Order of two Bloch levels at H in a body-centred cubic lattice with space group I432

A particle in the infinite continuum has H = −∇² + V, with

V = C₁ + 0.6 C₂ + 0.6 C₃
C₁ = cos(x + y) + cos(x − y) + cyclic
C₂ = cos(2x + 2y) + cos(2x − 2y) + cyclic
C₃ = sin 3x sin 2y sin z − sin 3x sin y sin 2z + cyclic

Lengths are in units of a/2π and energies of (2πħ/a)²/2m, for a cube of side a. Reciprocal vectors G = (h, j, l) have integer entries with h + j + l even, and |G|² = h² + j² + l².

At Bloch vector k = (1, 0, 0), sector A is even under (x, y, z) → (−y, −z, x) and (y, −x, z). Sector B is even under (−y, x, z), and odd under (x, −y, −z). Bound their lowest levels, E_A and E_B, and Δ = E_B − E_A. “+ cyclic” adds the two images, under x → y → z → x, of all the terms before it in its sum.

Bounds are rounded outwards (lower ones down, upper ones up). Percentages, and bounds on Δ for this V, come from the printed numbers.

Term by term V ≥ −(1×6 + 0.6×6 + 0.6×6) = −13.2, and subdividing the cell proves V ≥ v = −3.99.

Sector A has symmetrized waves of kinetic energy 1, 3, 5, …, of which nine are needed.

function | kinetic energy t | mean square
f₁ = cos x + cos y + cos z | 1 | 3/2
f₂ = cos x cos y cos z | 3 | 1/8
f₃ = cos 2x cos y + cos 2x cos z + cyclic | 5 | 3/2
f₄ = cos 2x cos 2y cos z + cyclic | 9 | 3/8
f₅ = cos 3x cos y cos z + cyclic | 11 | 3/8
f₆ = cos 3x cos 2y + cos 3x cos 2z + cyclic | 13 | 3/2
f₇ = cos 3x cos 3y cos z + cyclic | 19 | 3/8
f₈ = sin 4x sin 2y sin z − sin 4x sin y sin 2z + cyclic | 21 | 3/4
f₉ = sin 4x sin 3y sin 2z − sin 4x sin 2y sin 3z + cyclic | 29 | 3/4

C₁f₁ = 2 f₁ + 6 f₂ + f₃
C₂f₁ = f₃ + 2 f₄ + f₆
C₃f₁ = (1/2) f₈
Vf₁ = 2 f₁ + 6 f₂ + 1.6 f₃ + 1.2 f₄ + 0.6 f₆ + 0.3 f₈
C₁f₂ = (1/2) f₁ + (1/2) f₃ + (1/2) f₄
C₂f₂ = (3/2) f₂ + f₅ + (1/2) f₇
C₃f₂ = −(1/8) f₈ + (1/8) f₉
Vf₂ = 0.5 f₁ + 0.9 f₂ + 0.5 f₃ + 0.5 f₄ + 0.6 f₅ + 0.3 f₇ − 0.075 f₈ + 0.075 f₉

So f₁ has energy θ = 1 + 2 = 3, and squared couplings (after normalization) w₂ = 6²/12 = 3, w₃ = 1.6² = 2.56, w₄ = 1.2²/4 = 0.36, w₆ = 0.6² = 0.36 and w₈ = 0.3²/2 = 0.045. Orthogonal to f₁ and f₂, H ≥ t + v ≥ 5 − 3.99 = 1.01. So E = −0.11 is a lower bound if the Schur complement of H − E on f₁ and f₂ is nonnegative. Each other function lowers that by at most the product of its couplings over t + v − E, which leaves 3/2 × [[a, b], [b, c]], with
a = 3.11 − 2.56/1.12 − 0.36/5.12 − 0.36/9.12 − 0.045/17.12 ≥ 0.711
c = 401/1200 − 0.25/1.12 − 0.0625/5.12 − 0.09/7.12 − 0.0225/15.12 − 0.0028125/17.12 − 0.0028125/25.12 ≥ 0.084
|b| = |0.5 − 0.8/1.12 − 0.15/5.12 + 0.01125/17.12| ≤ 0.243
As a > 0 and ac ≥ b², E_A ≥ −0.11. From above, f₁ + u f₂ has energy (3 + u + 0.325 u²)/(1 + (1/12) u²), and u = −2.7 gives E_A ≤ 1.67.

Sector B starts at t = 1, 3, 5, …, of which 24 are needed.

function | t | mean square
g₁ = sin z | 1 | 1/2
g₂ = cos x cos y sin z | 3 | 1/8
g₃ = sin 2x sin y − sin x sin 2y | 5 | 1/2
g₄ = cos 2x sin z + cos 2y sin z | 5 | 1/2
g₅ = cos x sin 2z + cos y sin 2z | 5 | 1/2
g₆ = cos 2x cos 2y sin z | 9 | 1/8
g₇ = sin 2x sin y cos 2z − sin x sin 2y cos 2z | 9 | 1/4
g₈ = cos 2x cos y sin 2z + cos x cos 2y sin 2z | 9 | 1/4
g₉ = sin 3x sin y cos z − sin x sin 3y cos z | 11 | 1/4
g₁₀ = cos x cos y sin 3z | 11 | 1/8
g₁₁ = sin 3x sin 2y − sin 2x sin 3y | 13 | 1/2
g₁₂ = cos 2x sin 3z + cos 2y sin 3z | 13 | 1/2
g₁₃ = sin 4x sin y − sin x sin 4y | 17 | 1/2
g₁₄ = sin 3x sin 2y cos 2z − sin 2x sin 3y cos 2z | 17 | 1/4
g₁₅ = cos 3x cos 3y sin z | 19 | 1/8
g₁₆ = sin 3x sin y cos 3z − sin x sin 3y cos 3z | 19 | 1/4
g₁₇ = cos 3x cos y sin 3z + cos x cos 3y sin 3z | 19 | 1/4
g₁₈ = sin 4x sin 2y cos z − sin 2x sin 4y cos z | 21 | 1/4
g₁₉ = sin 4x sin y cos 2z − sin x sin 4y cos 2z | 21 | 1/4
g₂₀ = sin 2x sin y cos 4z − sin x sin 2y cos 4z | 21 | 1/4
g₂₁ = sin 4x sin 3y − sin 3x sin 4y | 25 | 1/2
g₂₂ = sin 4x sin 3y cos 2z − sin 3x sin 4y cos 2z | 29 | 1/4
g₂₃ = sin 4x sin 2y cos 3z − sin 2x sin 4y cos 3z | 29 | 1/4
g₂₄ = sin 3x sin 2y cos 4z − sin 2x sin 3y cos 4z | 29 | 1/4

C₁g₁ = 2 g₂ + g₅
C₂g₁ = −g₄ + 2 g₆ + g₁₂
C₃g₁ = (1/2) g₇ − (1/2) g₉ + (1/2) g₁₁ − (1/2) g₁₄ + (1/2) g₁₆ − (1/2) g₂₀
Vg₁ = 2 g₂ − 0.6 g₄ + g₅ + 1.2 g₆ + 0.3 g₇ − 0.3 g₉ + 0.3 g₁₁ + 0.6 g₁₂ − 0.3 g₁₄ + 0.3 g₁₆ − 0.3 g₂₀
C₁g₂ = (1/2) g₁ + (1/2) g₄ + (1/2) g₅ + (1/2) g₆ + (1/2) g₈
C₂g₂ = −(1/2) g₂ + g₁₀ + (1/2) g₁₅ + (1/2) g₁₇
C₃g₂ = (1/8) g₃ − (1/4) g₇ − (1/8) g₁₁ + (1/8) g₁₃ + (1/4) g₁₄ − (1/8) g₁₈ − (1/8) g₁₉ + (1/8) g₂₀ + (1/8) g₂₁ − (1/8) g₂₂ + (1/8) g₂₃ − (1/8) g₂₄
Vg₂ = 0.5 g₁ − 0.3 g₂ + 0.075 g₃ + 0.5 g₄ + 0.5 g₅ + 0.5 g₆ − 0.15 g₇ + 0.5 g₈ + 0.6 g₁₀ − 0.075 g₁₁ + 0.075 g₁₃ + 0.15 g₁₄ + 0.3 g₁₅ + 0.3 g₁₇ − 0.075 g₁₈ − 0.075 g₁₉ + 0.075 g₂₀ + 0.075 g₂₁ − 0.075 g₂₂ + 0.075 g₂₃ − 0.075 g₂₄

Here θ = 1, and w₂ = 2²/4 = 1, w₄ = 0.6² = 0.36, w₅ = 1² = 1, w₆ = 1.2²/4 = 0.36, w₇ = 0.3²/2 = 0.045, w₉ = 0.3²/2 = 0.045, w₁₁ = 0.3² = 0.09, w₁₂ = 0.6² = 0.36, w₁₄ = 0.3²/2 = 0.045, w₁₆ = 0.3²/2 = 0.045 and w₂₀ = 0.3²/2 = 0.045. Keeping g₁ and g₂, with E = −0.42 below 5 − 3.99:
a = 1.42 − 1.36/1.43 − 0.405/5.43 − 0.045/7.43 − 0.45/9.43 − 0.045/13.43 − 0.045/15.43 − 0.045/17.43 ≥ 0.331
c = 0.78 − 0.505625/1.43 − 0.19875/5.43 − 0.09/7.43 − 0.005625/9.43 − 0.016875/13.43 − 0.0675/15.43 − 0.0084375/17.43 − 0.005625/21.43 − 0.0084375/25.43 ≥ 0.37
|b| = |0.5 − 0.2/1.43 − 0.1275/5.43 + 0.0225/9.43 + 0.0225/13.43 + 0.01125/17.43| ≤ 0.342
As a > 0 and ac ≥ b², E_B ≥ −0.42. From above, g₁ + u g₂ has energy (1 + u + 0.675 u²)/(1 + 0.25 u²), and u = −0.92 gives E_B ≤ 0.54.

So far −2.09 ≤ Δ ≤ 0.65, which leaves the order open. Now let P project on a sector's n functions of least kinetic energy, listed above or not. Ritz's upper bound ignores the rest. Schur's lower bound keeps the couplings to them, but lowers V to −3.99 among them. Aronszajn's lowers W = V + 3.99 ≥ 0 to WP(PWP)⁻¹PW, and also bounds the second level, which Temple's inequality needs.

sector | n | Ritz (upper) | Schur | Aronszajn | Temple | (upper − best lower)/splitting | time
A | 1 | 3.00 | −1.79 | −1.23 | no bound | 311% | 4 ms
A | 3 | 1.65 | 1.51 | 1.52 | 1.10 | 9.6% | 4 ms
A | 7 | 1.583 | 1.568 | 1.568 | 1.468 | 1.1% | 4 ms
A | 16 | 1.57216 | 1.57140 | 1.57141 | 1.56252 | 0.055% | 5 ms
A | 37 | 1.5714891 | 1.5714850 | 1.5714851 | 1.5713852 | 0.00029% | 7 ms
B | 1 | 1.00 | −1.53 | −1.23 | no bound | 164% | 4 ms
B | 5 | 0.31 | 0.17 | 0.18 | −0.21 | 9.6% | 4 ms
B | 12 | 0.262 | 0.192 | 0.197 | −0.074 | 4.8% | 6 ms
B | 30 | 0.2127 | 0.2108 | 0.2109 | 0.1927 | 0.13% | 9 ms
B | 74 | 0.211101 | 0.211077 | 0.211077 | 0.210624 | 0.0018% | 22 ms

Hence −1.3604121 ≤ Δ ≤ −1.3603841, and B is lower. Among all the levels at this k (uncertified), E_A is band 6 and E_B is shared by bands 3 to 5.

First-order perturbation theory gives Δ = −2. Second order gives 3 − 3/2 − 2.56/4 − 0.36/8 − 0.36/12 − 0.045/20 ≈ 0.783 for A, which is provably too low, by about 58% of |Δ|. For B it gives 1 − 1/2 − 1.36/4 − 0.405/8 − 0.045/10 − 0.45/12 − 0.045/16 − 0.045/18 − 0.045/20 ≈ 0.060, which is provably too low, by about 11% of |Δ|.

By Hellmann–Feynman, ⟨C⟩ is a level's slope in that term's amplitude. Every term has mean 0 in g₁. The means in the converged states are uncertified, and the last column is proved.

term | mean in f₁ | in state A | in state B | Δ without the term
C₁ | 2 | −0.36 | −1.00 | [−0.0233, −0.0232]
C₂ | 0 | 0.24 | −0.53 | [−0.725, −0.724]
C₃ | 0 | −0.02 | −0.13 | [−1.33, −1.32]